Lowest level of a quantum-well structure with 450 meV barriers

In this cross-section the outer rectangles reach to infinity. The inner columns are 3, 8 and 5 nm wide, and the inner rows, from the top, 3, 5 and 8 nm high.

  1    2    3    4    5
 [6]  [7]  [8]   9   10
 11  [12] [13] [14]  15
 16   17  [18] [19]  20
 21   22  [23]  24   25

Brackets mark the well material, with V = 0 and effective mass m = 0.025. Elsewhere V = 450 meV and m = 0.067. Bound the lowest level E of −∇·c∇ + V in the plane, where c = (38.1/m) meV·nm², and its binding energy below the continuum of the quantum wells. Where is the coarse lower bound's slack?

Bounds, including those on the binding energy, are rounded outwards (lower ones down, upper ones up). Gaps and binding energies come from the printed bounds.

In meV and nm, c = 1524 in the well and 568.7 outside. Motion along any one column or row costs at least that line's one-dimensional lowest level ε.

line | well widths | ε ≥
column 1, 6, 11, 16, 21 | 3 nm | 216.4
column 2, 7, 12, 17, 22 | 8 nm | 80.3
column 3, 8, 13, 18, 23 | unbounded | 0
column 4, 9, 14, 19, 24 | 13 nm | 42.4
column 5, 10, 15, 20, 25 | no well | 450
row 1, 2, 3, 4, 5 | no well | 450
row 6, 7, 8, 9, 10 | unbounded | 0
row 11, 12, 13, 14, 15 | 16 nm | 31.4
row 16, 17, 18, 19, 20 | 13 nm | 42.4
row 21, 22, 23, 24, 25 | 8 nm | 80.3

The outermost lines put the continuum's edge between 80.393 and 80.394. With ε as the potential along the other axis, and the smaller c throughout, the adiabatic bound is E ≥ 27.5 by columns and 47.5 by rows. Hard walls around a 13×13 nm rectangle give E ≤ 1524×2π²/169 ≤ 178.1, too high to show binding.

Hersch's method gives each shared border its own number p, and adds p∫ψ² over that border to the energy on one side and −p∫ψ² on the other, which changes nothing in total. Each rectangle then separates into intervals with these Robin coefficients at their ends (c∂ψ/∂n + pψ = 0), and E is at least the lowest rectangle's level. The table gives each interval's two coefficients and its ground state, with rounded constants and coordinates measured within the rectangle, and adds up the exact levels, each rounded down.

rectangle | x ends: ground state | y ends: ground state | level ≥
1 | (open, −110): exp(0.193x) | (−455, open): exp(−0.800y) | 450 − 21.3 − 364.1 = 64.6
2 | (110, −90): sinh(0.135x + 0.86) | (−460, open): exp(−0.809y) | 450 − 10.4 − 372.2 = 67.4
3 | (90, 325): sin(0.226(8−x) + 0.38) | (−485, open): exp(−0.853y) | 450 + 28.9 − 413.7 = 65.2
4 | (−325, 190): cosh(0.573(5−x) + 0.67) | (−335, open): exp(−0.589y) | 450 − 186.4 − 197.4 = 66.2
5 | (−190, open): exp(−0.334x) | (−425, open): exp(−0.747y) | 450 − 63.5 − 317.7 = 68.8
6 | (open, −375): exp(0.246x) | (105, 455): cos(0.321y − 0.21) | −92.3 + 156.5 = 64.2
7 | (375, −180): sin(0.110x + 0.42) | (−155, 460): sin(0.173(3−y) + 0.52) | 18.3 + 45.5 = 63.8
8 | (180, 245): cos(0.170x − 0.61) | (−210, 485): sin(0.117(3−y) + 0.35) | 44.2 + 21.0 = 65.2
9 | (−245, 240): cosh(0.431(5−x) + 2.3) | (−395, 335): cosh(0.696(3−y) + 1.2) | 450 − 105.7 − 275.8 = 68.5
10 | (−240, open): exp(−0.422x) | (−400, 425): sinh(0.703(3−y) + 1.7) | 450 − 101.3 − 280.9 = 67.8
11 | (open, −460): exp(0.809x) | (245, −105): sinh(0.147y + 0.36) | 450 − 372.2 − 12.4 = 65.4
12 | (460, −225): sin(0.0769x + 0.25) | (140, 155): cos(0.189y − 0.45) | 9.0 + 54.5 = 63.5
13 | (225, 105): cos(0.151x − 0.78) | (−20, 210): cos(0.138y + 0.095) | 34.5 + 29.0 = 63.5
14 | (−105, 480): sin(0.139(5−x) + 0.42) | (−70, 395): sin(0.150(5−y) + 0.52) | 29.4 + 34.2 = 63.6
15 | (−480, open): exp(−0.844x) | (−35, 400): sin(0.199(5−y) + 0.28) | 450 − 405.2 + 22.5 = 67.3
16 | (open, −395): exp(0.695x) | (5, −245): cosh(0.432y + 0.020) | 450 − 274.4 − 106.0 = 69.6
17 | (395, −445): cosh(0.783x + 1.4) | (10, −140): cosh(0.254y + 0.069) | 450 − 349.0 − 36.7 = 64.3
18 | (445, 105): sin(0.175x + 0.54) | (135, 20): cos(0.104y − 0.71) | 46.9 + 16.4 = 63.3
19 | (−105, 480): sin(0.139(5−x) + 0.42) | (280, 70): cos(0.149y − 0.89) | 29.4 + 33.7 = 63.1
20 | (−480, open): exp(−0.844x) | (435, 35): sin(0.201y + 0.26) | 450 − 405.2 + 23.0 = 67.8
21 | (open, −465): exp(0.818x) | (open, −5): exp(0.00879y) | 450 − 380.3 − 0.1 = 69.6
22 | (465, −465): exp(0.818x) | (open, −10): exp(0.0176y) | 450 − 380.3 − 0.2 = 69.5
23 | (465, 375): cos(0.222x − 0.94) | (open, −135): exp(0.0886y) | 75.2 − 12.0 = 63.2
24 | (−375, 175): cosh(0.660(5−x) + 0.51) | (open, −280): exp(0.492y) | 450 − 247.8 − 137.9 = 64.3
25 | (−175, open): exp(−0.308x) | (open, −435): exp(0.765y) | 450 − 53.9 − 332.8 = 63.3

Hence E ≥ 63.1, set by rectangle 19. Subdividing tightens this. Each row below uses the optimal p on its grid for the lower bound, and Rayleigh–Ritz with piecewise biquadratic functions for the upper one. Those end in exponential tails.

parts per inner side | per open side | numbers p | lower | upper | gap/binding | time
1 | 1 | 40 | 63.60 | 69.57 | 41% | 10 ms
2 | 2 | 180 | 65.27 | 66.25 | 6.8% | 30 ms
4 | 4 | 760 | 65.73 | 65.99 | 1.8% | 0.1 s
8 | 8 | 3120 | 65.884 | 65.951 | 0.46% | 0.6 s
16 | 17 | 13284 | 65.928 | 65.947 | 0.13% | 3.3 s

It binds by 14.446 to 14.466 meV (the table divides by the first), where the adiabatic bound allows 32.9 and the certificate 17.3.

With undivided rectangles, the best p makes all 25 levels equal, and their Lagrange multipliers act as probabilities. On the best trial state the 25 inequalities have a total slack of 65.947 − 63.60 ≈ 2.3. The shares, uncertified, are:

rectangle | multiplier | trial probability | slack
18 | 33.3% | 34.7% | 6.5%
13 | 18.4% | 19.1% | 6.7%
23 | 15.7% | 14.3% | 6.8%
19 | 14.0% | 13.4% | 5.5%
14 | 6.5% | 6.7% | 1.7%
8 | 4.2% | 4.2% | 3.3%
12 | 2.5% | 2.1% | 4.7%
17 | 0.9% | 1.1% | 13.3%
24 | 0.9% | 1.0% | 34.8%
7 | 0.8% | 0.7% | 0.2%
20 | 0.6% | 0.5% | 0.7%
9 | 0.4% | 0.5% | 8.9%
22 | 0.5% | 0.5% | 0.5%
3 | 0.4% | 0.4% | 0.5%
11 | 0.2% | 0.2% | 3.0%
6 | 0.3% | 0.2% | 1.2%
25 | <0.1% | <0.1% | 0.6%
the other eight together | 0.4% | 0.4% | 1.1%